Replacing the long-range repulsion in a C₁₂H₁₂ non-Kekulé diradical with one square by a short-range lower bound

The molecule is C₁₂H₁₂, with the SMILES [CH2]C(=C)C=C1C=CC1=CC([CH2])=C. Its 12 carbons, numbered in that order, have one π orbital each, and the 12 bonds are 1–2–3, 4–5–…–11, 2–4, 5–8 and 10–12. The Hamiltonian is H = −t Σ hᵢⱼ + U Σ nᵢ↑nᵢ↓ + Σ Vᵢⱼ(nᵢ − 1)(nⱼ − 1), where hᵢⱼ = Σσ (c†ᵢσ cⱼσ + h.c.) hops along a bond. Here t = 2.4 eV and U = 11.26 eV. The geometry is idealized as flat, with bonds of 1.4 Å, regular rings, radial bonds from the rings and 120° angles in the chains; 1–2–4–5, 2–4–5–8, 5–8–9–10 and 8–9–10–12 are trans. The last sum has each pair of atoms once. At r Å apart, Vᵢⱼ is Ohno's form U/√(1 + (Ur/14.4)²) rounded to 0.01 eV, which at the shortest distances gives 7.59 eV at 1.40 Å, 6.11 eV at 1.98 Å and 5.25 eV at 2.425 Å.

E₀ is the lowest energy of this finite Pariser–Parr–Pople model with 12 π electrons. How much of the repulsion can a short-range model keep, while staying below it as an operator?

Bounds are rounded outwards (lower ones down, upper ones up), and the uniform repulsion W is rounded down. Errors come from the printed numbers.

Up to one-body terms the repulsion is ½Σᵢⱼ Vᵢⱼnᵢnⱼ, with Vᵢᵢ = U. Its rows for inequivalent atoms are:
atom 1: 11.26, 7.59, 5.25, 5.25, 3.67, 3.08, 2.50, 2.79, 2.44, 1.98, 1.82, 1.76
atom 2: 7.59, 11.26, 7.59, 7.59, 5.25, 4.30, 3.24, 3.60, 2.93, 2.32, 2.15, 1.98
atom 3: 5.25, 7.59, 11.26, 5.25, 4.68, 4.70, 3.31, 3.30, 2.61, 2.15, 2.08, 1.82
atom 4: 5.25, 7.59, 5.25, 11.26, 7.59, 4.99, 3.98, 4.99, 3.98, 2.93, 2.61, 2.44
atom 5: 3.67, 5.25, 4.68, 7.59, 11.26, 7.59, 6.11, 7.59, 4.99, 3.60, 3.30, 2.79
atom 6: 3.08, 4.30, 4.70, 4.99, 7.59, 11.26, 7.59, 6.11, 3.98, 3.24, 3.31, 2.50

Put xᵢ = nᵢ − 1, so that Σxᵢ = 0; all eigenvalues below are on such neutral vectors. If V − W is positive semidefinite on them, dropping ½x·(V − W)x can only lower the energy. This is Onsager's argument, and it leaves the repulsion W and a one-body potential. The simpler model's ground state, tried in the full H, also gives an upper bound. A uniform on-site W can be as large as V's least eigenvalue, 1.712 eV, whose charge pattern is (0.05, −0.21, 0.06, 0.31, −0.52, 0.29, −0.29, 0.52, −0.31, 0.21, −0.06, −0.05). With W = 1.71 eV, the dropped term's mean in H's numerical ground state is spread over V's eigenvectors as follows.

eigenvalue v | ⟨x²⟩ along it | ½(v − 1.71)⟨x²⟩
1.712 | 0.6934 | 0.001
2.246 | 0.5967 | 0.160
2.297 | 0.5234 | 0.154
3.347 | 0.4615 | 0.378
3.710 | 0.4932 | 0.493
5.684 | 0.2475 | 0.492
5.855 | 0.2297 | 0.476
6.471 | 0.2125 | 0.506
7.678 | 0.1949 | 0.582
14.405 | 0.0965 | 0.613
22.195 | 0.0415 | 0.425

A small semidefinite program then chooses, for each of three ranges, a W that is positive semidefinite on neutral vectors and makes that mean nearly least, and V − W ⪰ 0 is checked exactly after rounding. The table has one entry of each symmetry class where some W isn't 0.

atom or pair | V | W on-site | W up to one bond | W up to two bonds
1 | 11.26 | 5.84 | 4.85 | 8.36
2 | 11.26 | 0.15 | 4.65 | 6.98
3 | 11.26 | 5.15 | 5.40 | 5.62
4 | 11.26 | 3.14 | 4.45 | 6.33
5 | 11.26 | 0.91 | 2.95 | 5.33
6 | 11.26 | 2.38 | 3.89 | 6.18
1–2 | 7.59 | 0 | 1.51 | 4.33
2–3 | 7.59 | 0 | 1.82 | 2.82
2–4 | 7.59 | 0 | 1.39 | 3.32
4–5 | 7.59 | 0 | 0.96 | 2.26
5–6 | 7.59 | 0 | 0.65 | 2.44
5–8 | 7.59 | 0 | 0.65 | 2.36
6–7 | 7.59 | 0 | 1.14 | 3.14
1–3 | 5.25 | 0 | 0 | 1.62
1–4 | 5.25 | 0 | 0 | 1.87
2–5 | 5.25 | 0 | 0 | 0.68
3–4 | 5.25 | 0 | 0 | 0.82
4–6 | 4.99 | 0 | 0 | 0.31
4–8 | 4.99 | 0 | 0 | 0.38
5–7 | 6.11 | 0 | 0 | 1.40

Each interacting model's energy is certified by Barta's inequality in Lieb's cone of spin-reflection-positive states, in about 8.5 s. The best determinant found, which breaks spin symmetry with |n↑ − n↓| up to 0.72, gives −21.973 eV, which is 1.409 eV above the last row's upper bound. Errors are measured from that bound, as shares of this correlation energy.

W | largest eigenvalue of V − W | dropped term's mean in H's state | Σ⟨nᵢ↑nᵢ↓⟩ in the simpler model | E₀ ≥ | E₀ ≤ | lower bound's error
none (Hartree) | 22.20 | 7.519 | degenerate | −32.944 | – | 679%
uniform on-site | 20.49 | 4.280 | 2.40 | −28.544 | −22.217 | 366%
on-site | 19.32 | 2.852 | 2.16 | −26.730 | −22.717 | 238%
up to one bond | 14.88 | 1.632 | 2.09 | −25.198 | −23.157 | 129%
up to two bonds | 8.45 | 0.670 | 1.97 | −24.093 | −23.337 | 50%
all of V | 0.00 | 0.000 | 1.90 | −23.383 | −23.382 | –

Cutting V off in the fluctuations x, while keeping the one-body potential, isn't safe. Taking U alone or U and the bonds' Vᵢⱼ as W leaves least eigenvalues of −9.55 and −11.17 eV in V − W, and gives energies of about −13.719 and −32.056 eV, the first of which is above E₀.